Is there a gap in a qubit chain with the moves 001 ↔ 010 and 011 ↔ 110?

Each site of an infinite chain has the states |0⟩, |1⟩, and H = Σhᵢ, where hᵢ acts on 3 consecutive sites as P₁ + P₂ + 2P₃, with orthogonal projectors on
P₁: |001⟩ − 2|010⟩
P₂: |011⟩ − 2|110⟩
P₃: the span of |100⟩, |111⟩
Bound Δ, the infimum of the positive spectrum over all finite defects and domain walls between zero-energy states.

All bounds are rounded outwards (lower ones down, upper ones up). The percentage width comes from the printed bounds, as does the percentage after “at least”, which is rounded down.

The moves conserve the count N(1). Up to period 3, the repeating pattern on which no term acts is 0.

Upper bounds. H maps a finite defect in such patterns only to other shapes and positions of it, and any positive level among these is at least Δ (z is the Bloch phase per step, tried at ±1). A search of hundreds of defects for low levels gave this example:
- …000 1 000… only hops, in steps of 1. On it 5H = 15 − 2z − 2z⁻¹. At z = 1 this is 11/5.

On 4 sites, h₁+h₂ splits the strings on which it acts into connected classes:
0001 0010 0100: [[1,−2,0], [−2,5,−2], [0,−2,14]]/5, characteristic polynomial 25x³ − 100x² + 81x − 2, eigenvalues 0.0255, 1.09, 2.89
0011 0101 0110 1100: [[2,−2,−2,0], [−2,4,0,0], [−2,0,5,−2], [0,0,−2,14]]/5, characteristic polynomial 125x⁴ − 625x³ + 900x² − 400x + 8, eigenvalues 0.0210, 0.854, 1.24, 2.89
0111 1101 (and 1 more with this spectrum): [[11,−2], [−2,4]]/5, characteristic polynomial 5x² − 15x + 8, eigenvalues (15 − √65)/10, (15 + √65)/10
1000: 2
1011 1110: [[1,−2], [−2,14]]/5, characteristic polynomial 5x² − 15x + 2, eigenvalues (15 − √185)/10, (15 + √185)/10
1111: 4

On 5 sites, h₁+h₂+h₃ has these lowest classes:
00001 00010 00100 01000: [[1,−2,0,0], [−2,5,−2,0], [0,−2,15,−2], [0,0,−2,14]]/5, characteristic polynomial 25x⁴ − 175x³ + 377x² − 241x + 6, eigenvalues 0.0259, 1.09, 2.53, 3.36
00011 00101 00110 01001 01010 01100 11000: [[2,−2,−2,0,0,0,0], [−2,5,0,−2,0,0,0], [−2,0,6,0,−2,−2,0], [0,−2,0,15,−2,0,0], [0,0,−2,−2,8,0,0], [0,0,−2,0,0,15,−2], [0,0,0,0,0,−2,14]]/5, eigenvalues 0.0526, 0.931, 1.15, 1.78, …
00111 01011 01101 01110 11001 11010: [[12,−2,−2,0,0,0], [−2,5,0,−2,0,0], [−2,0,5,0,−2,0], [0,−2,0,15,0,−2], [0,0,−2,0,15,−2], [0,0,0,−2,−2,8]]/5, characteristic polynomial (25x² − 100x + 71)(125x⁴ − 1000x³ + 2755x² − 3020x + 1088), eigenvalues 0.725, (10 − √29)/5, 1.42, 2.58, …
01111 11011 11110: [[21,−2,0], [−2,5,−2], [0,−2,24]]/5, characteristic polynomial 25x³ − 250x² + 721x − 468, eigenvalues 0.910, 4.25, 4.84
10000: 2
10001 10010 10100: [[11,−2,0], [−2,15,−2], [0,−2,14]]/5, eigenvalues 2, 13/5, 17/5
10011 10101 10110 11100: [[12,−2,−2,0], [−2,4,0,0], [−2,0,5,−2], [0,0,−2,24]]/5, characteristic polynomial 125x⁴ − 1125x³ + 3100x² − 3020x + 944, eigenvalues 0.666, 0.906, 2.59, 4.84

A short certificate, checked exactly, is M = 0.75{h₁,h₂} + 0.16{h₂,h₃} + 0.09{h₃,h₄} + 0.91{h₁,h₃} + 0.09{h₂,h₄} + {h₁,h₄} + ΣᵢΣ_P aᵢ(P) g(P) Pᵢ ≥ 0, where h = Σg(P) P:
projector | g | a₁, a₂, a₃, a₄ | g − Σa
P₁ | 1 | −0.93, 0.3, 0.11, 0.2 | 1.32
P₂ | 1 | −0.8, 0.03, 0.29, 0.16 | 1.32
P₃ | 2 | 0.11, 0.27, 0.17, 0.13 | 1.32
The anticommutators have total weight 1 at each distance up to 3, as in H², and farther terms commute and have products ≥ 0. So the translates of M add up to at most H² − 1.32H, and Δ ≥ 1.32.

Lower bounds. Let εₘ be the least nonzero level of m consecutive terms with open ends. Terms more than 2 apart commute, so their products are ≥ 0, and ‖h‖ ≤ 2. Squaring the block and adding its translates, as Knabe did, then gives Δ ≥ (mεₘ − 2² × 2)/(m − 2), which no length below makes positive. More flexibly, a semidefinite program makes Σᵢⱼhᵢhⱼ/(m − |i − j|) − γΣhᵢ/m + Y⊗1 − 1⊗Y ≥ 0 on the block, where Y acts on the excited states of m − 1 terms, within each class of strings that they connect. Over all translates Y cancels and only distant products are missing, so H² ≥ γH and Δ ≥ γ.
m | largest matrix | εₘ ≥ | in the class of | unknowns in Y | γ | seconds
3 | 7 | 0.0259 | 00001 | 27 | 0.710 | 0.08
4 | 13 | 0.0259 | 000001 | 86 | 2.05 | 0.1
5 | 24 | 0.0259 | 0000001 | 290 | 2.19999 | 0.2
6 | 46 | 0.0259 | 00000001 | – | not run | 0.03
7 | 86 | 0.0259 | 000000001 | – | not run | 0.05
8 | 166 | 0.0259 | 0000000001 | – | not run | 0.1
9 | 314 | 0.0259 | 00000000001 | – | not run | 0.4

What mattered at m = 5. Each version of that inequality is limited by a worst block state (uncertified), whose products at distance 0, 1, … add up to about the best γ, in units of its energy. With Y = 0 it has ≈0, ≈0, 1, 64, 35% of its energy on successive terms, whereas Y forces equal shares.
version | % of its energy in the leading parts of h | products by distance | γ
Y = 0 | P₁: 74, P₃: 26 | 1.255, −1.615, 0.109, ≈0, ≈0 | none
no products beyond distance 2 | P₂: 86, P₃: 14, the rest: <1 | 1.142, 0.022, −0.136 | 1.02
full | P₃: 91, P₁: 9 | 1.909, 0.655, −0.364, ≈0, ≈0 | 2.19999

So 2.19999 ≤ Δ ≤ 11/5, a width of under 0.001% of the upper bound. The level ε₉ ≤ 0.0260, with ≈0, ≈0, ≈0, ≈0, ≈0, ≈0, 1, 65, 34% of its energy on successive terms, lies at least 98% below Δ: the ends put it inside the bulk gap.